Is there a complete gap above band 1 of a hexagonal lattice with plane group p3?

An atom in the infinite continuum has H = −∇² + V with

V = [cos x + cos y + cos(x − y)] + [sin x − sin y − sin(x − y)] − 0.4 [sin(3x − y) − sin(2x − 3y) − sin(x + 2y)].

The coordinates are the phases bᵢ·r of the cell's reciprocal basis, so ∇² = ∂x² + ∂x∂y + ∂y², with energies in units of ħ²b₁²/2m. Reciprocal vectors G = (h, j) have integer entries, and |G|² = h² + hj + j². Bound Δ = min E₂(k) − max E₁(k), over the whole Brillouin zone of the primitive cell.

Bounds are rounded outwards (lower ones down, upper ones up), and squared distances are rounded up. Percentages and bounds on Δ come from the printed numbers, unless marked “before rounding” or “by slope”.

Term by term V ≥ −(1×3 + 1×3 + 0.4×3) = −7.2, and subdividing the cell proves V ≥ v = −3.6. Treated as separate oscillators (uncertified), the wells give no gap above band 1, to the digits shown.

well at (in units of π) | per primitive cell | V | curvatures κ | quanta √(2κ) | lowest level
(1.09, 0.34) | 3 | −3.59 | 3.36, 3.44 | 2.59, 2.62 | −0.99
(2/3, 4/3) | 1 | 0.06 | 3.09, 3.09 | 2.49, 2.49 | 2.55

Symmetry and time reversal leave 1/6 of the zone, a triangle with corners Γ = (0, 0), K′ = (2/3, −1/3) and K = (1/3, 1/3), where |k|² ≤ 1/3. Plane waves up to a cutoff give upper bounds. On the rest H(k) ≥ d(G) = (|G| − |k|max)² − 3.6. If every d exceeds −0.5, subtracting Σ V|G⟩⟨G|V/(d + 0.5) over them (Schur) gives a lower matrix, whose levels below −0.5 are lower bounds at every k. Where a coarse search puts the edges, the two matrices give:

G² up to | waves | least d | E₁ at K′ | E₂ at M = (1/2, 0)
3 | 13 | (√4 − 0.577)² − 3.6 ≈ −1.6 | ≤ −1.94, no lower bound | ≤ −0.19, no lower bound
4 | 19 | (√7 − 0.577)² − 3.6 ≈ 0.7 | [−2.28, −2.07] | [−1.25, −0.54]
13 | 55 | (√16 − 0.577)² − 3.6 ≈ 8.1 | [−2.1063, −2.1044] | [−0.6682, −0.6652]
27 | 97 | (√28 − 0.577)² − 3.6 ≈ 18.6 | [−2.10561, −2.10559] | [−0.66731, −0.66722]

With 97 waves, the symmetry points and corners show that Δ ≤ −0.66 + 2.11 = 1.45:

k | levels for V = 0 | E₁ | E₂
Γ | 0, 1 (×6) | [−2.11, −2.10] | [−0.65, −0.64]
M = (1/2, 0) | 1/4 (×2) | [−2.11, −2.10] | [−0.67, −0.66]
K′ | 1/3 (×3) | [−2.11, −2.10] | [−0.67, −0.66]

In between, use that H(k) − |k|² is affine in k. Cut the domain into six cells and freeze the lowest state of each centre. Its energy is at least E₁ and convex in k, so the corners prove E₁ ≤ −2.07:

corners | top Ritz value there
Γ, (1/3, −1/6), (1/6, 1/6) | −2.08, −2.07, −2.07
(1/6, 1/6), (1/3, −1/6), (1/3, 1/12) | −2.09, −2.07, −2.09
(1/6, 1/6), (1/3, 1/12), K | −2.09, −2.09, −2.07
(1/3, −1/6), (1/2, 0), (1/3, 1/12) | −2.07, −2.08, −2.09
(1/3, −1/6), K′, (1/2, 0) | −2.07, −2.07, −2.07
(1/3, 1/12), (1/2, 0), K | −2.09, −2.08, −2.07

For E₂, cut the domain afresh, and in each cell add to the lower matrix a large multiple of the projector on the centre's lowest state. That has rank one, so the least eigenvalue μ is still at most E₂. For any point c, μ − |k − c|² is concave in k, so its least value at the corners bounds the whole cell. With rounded entries this gives E₂ ≥ −0.72:

corners | μ there | c | squared distance to c | least difference
Γ, (1/3, −1/6), (1/6, 1/6) | −0.68, −0.69, −0.69 | (0.19, 0) | 0.04, 0.03, 0.03 | −0.72
(1/6, 1/6), (1/3, −1/6), (1/3, 1/12) | −0.67, −0.68, −0.68 | (0.29, −0.02) | 0.03, 0.02, 0.02 | −0.70
(1/6, 1/6), (1/3, 1/12), K | −0.68, −0.67, −0.70 | (0.27, 0.27) | 0.04, 0.03, 0.02 | −0.72
(1/3, −1/6), (1/2, 0), (1/3, 1/12) | −0.68, −0.69, −0.67 | (0.43, −0.07) | 0.03, 0.02, 0.02 | −0.71
(1/3, −1/6), K′, (1/2, 0) | −0.69, −0.69, −0.69 | (0.5, −0.17) | 0.03, 0.03, 0.03 | −0.72
(1/3, 1/12), (1/2, 0), K | −0.68, −0.68, −0.69 | (0.41, 0.19) | 0.03, 0.03, 0.02 | −0.71

Conversely, E₁ ≥ −2.105608 at K and E₂ ≤ −0.667220 at M = (1/2, 0), so Δ ≤ 1.438388. The slack is the distance to that, as a share of its size. Now bisect the worst cell repeatedly, each half keeping its parent's bound if that is better. Here the corner values and distances aren't rounded. For comparison, the last column uses only that √(E + 3.6) has slope at most 1 in k, with at least as many cells.

cells | max E₁ ≤ | min E₂ ≥ | Δ ≥ | slack | time | Δ ≥, by slope
1 + 1 | −1.99 | −0.87 | 1.12 | 22% | 20 ms | −0.52
6 + 6 | −2.075 | −0.713 | 1.362 | 5.3% | 0.1 s | 0.42
24 + 24 | −2.097 | −0.677 | 1.420 | 1.3% | 0.6 s | 0.92
100 + 100 | −2.1038 | −0.6680 | 1.4358 | 0.18% | 2.6 s | 1.18
400 + 400 | −2.10525 | −0.66731 | 1.43794 | 0.031% | 9.8 s | 1.31
1600 + 400 | −2.105590 | −0.667303 | 1.438287 | 0.0070% | 18 s | 1.37

So 1.438287 ≤ Δ ≤ 1.438388, and the gap is complete. Before rounding, the cutoff's uncertainty in the two levels behind the upper bound makes up 95% of this interval. The cells that could still hold the edges are too spread out to locate them.

The same proof at other depths gives:

V scaled by | max E₁ | min E₂ | Δ
0.25 | [−0.13, −0.12] | [0.33, 0.34] | [0.45, 0.47]
0.5 | [−0.74, −0.72] | [0.20, 0.21] | [0.92, 0.95]
0.75 | [−1.41, −1.39] | [−0.17, −0.15] | [1.22, 1.26]
1 | [−2.105608, −2.105590] | [−0.667303, −0.667220] | [1.438287, 1.438388]